Delsarte–Yudin bounds for 52 particles on the sphere S² with the flat-topped repulsion exp(−(r/1.5)³)

N = 52 classical particles lie on the unit sphere in ℝ³, and r is the chord between two. The energy E sums exp(−(r/1.5)³) over all 1326 pairs, and E₀ is its minimum. Particles may coincide.

Bounds, including those on the energy's second difference in N, are rounded outwards (lower ones down, upper ones up). Gaps and the slack on the trial come from the printed bounds.

Write exp(−(r/1.5)³) as f(t), with t = x·y = 1 − r²/2. The zonal polynomials of S² are P₁ = t, P₂ = (3t² − 1)/2, P₃ = (5t³ − 3t)/2, P₄ = (35t⁴ − 30t² + 3)/8, P₅ = (63t⁵ − 70t³ + 15t)/8, … By the addition theorem, each structure factor S_k = 1 + (1/26) Σ_pairs P_k(t) is a sum of squares. For h = Σ c_k P_k,
E = 1352 c₀ − 26 h(1) + Σ_pairs (f − h) + 26 Σ_(k≥1) c_k S_k,
so E₀ ≥ 1352 c₀ − 26 h(1) if h ≤ f and c₁, c₂, … ≥ 0. Numerically f = 0.484 + 0.498 P₁ + 0.0874 P₂ − 0.0371 P₃ − 0.0220 P₄ − 0.00592 P₅ − 0.00167 P₆ + … The negative P₃ term rules out h = f.

Linear programs find h, and interval arithmetic proves h ≤ f. The dual optimum (uncertified) gives a particle w partners at each contact point t, and its first negative S_k shows the least degree worth trying next.
degree | t (w) with w ≥ 0.01 | f(t) | lower bound | next S_k ≤ −0.002 (k ≤ 30) | seconds
1 | −0.02 (51) | 0.422 | 559.5 | S₂ = −24 | 0.04
2 | −0.333 (39), 1 (12) | 0.275, 1 | 591.050280 | – | 0.04

The best of 300 descents puts the particles on 4 sites, to within r = 0.02: 4 sites holding 13. Pairs of sites lie at t = −1/3 (×6). Its S_k start 0, 0, 29, 13, 0, 21. Its verified energy gives 591.050280 ≤ E₀ ≤ 591.050281. Random positions average 641.87, so the correlation energy (the amount that the upper bound saves) is 50.82. Relative to the correlation energy, the gap is 62% at degree 1 and under 0.0001% at 2.

A short certificate is exactly
h = 0.45639 + 0.4715 P₁ + 0.0721 P₂,
with h ≤ f proved on 18 subintervals. It has h(1) = 0.99999 against f(1) = 1, so E₀ ≥ 591.0395. Its slack on the trial is 0.0108. From unrounded values, the S_k supply under 0.1% of that. The table shares out the rest, assigning the trial's pairs to the nearest local minimum of f − h.
t | P₁, P₂ | f | h | pairs | share of slack
−0.334 | −0.334, −0.333 | 0.27493 | 0.27492 | 1014 | 71.0%
1 | 1, 1 | 1.00000 | 0.99999 | 312 | 29.0%

The same h gives E₀ ≥ 0.228195N² − 0.499995N for every N.
N | lower | trial's sites × occupancy | upper
50 | 545.487 | 2×13 + 2×12 | 545.706
51 | 568.035 | 3×13 + 1×12 | 568.199
52 | 591.0395 | 4×13 | 591.050281
53 | 614.500 | 1×14 + 3×13 | 614.670
54 | 638.416 | 2×14 + 2×13 | 638.636
With the best bounds for 52, this puts E₀(53) − 2E₀(52) + E₀(51) between 0.43 and 0.77.

Must particles come close? If all pairs have r ≥ r₀, h ≤ f is only needed there, and degree 30 gives E ≥ 591.1101 for r₀ = 0.02. That exceeds the upper bound, so every ground state has a pair with r < 0.02.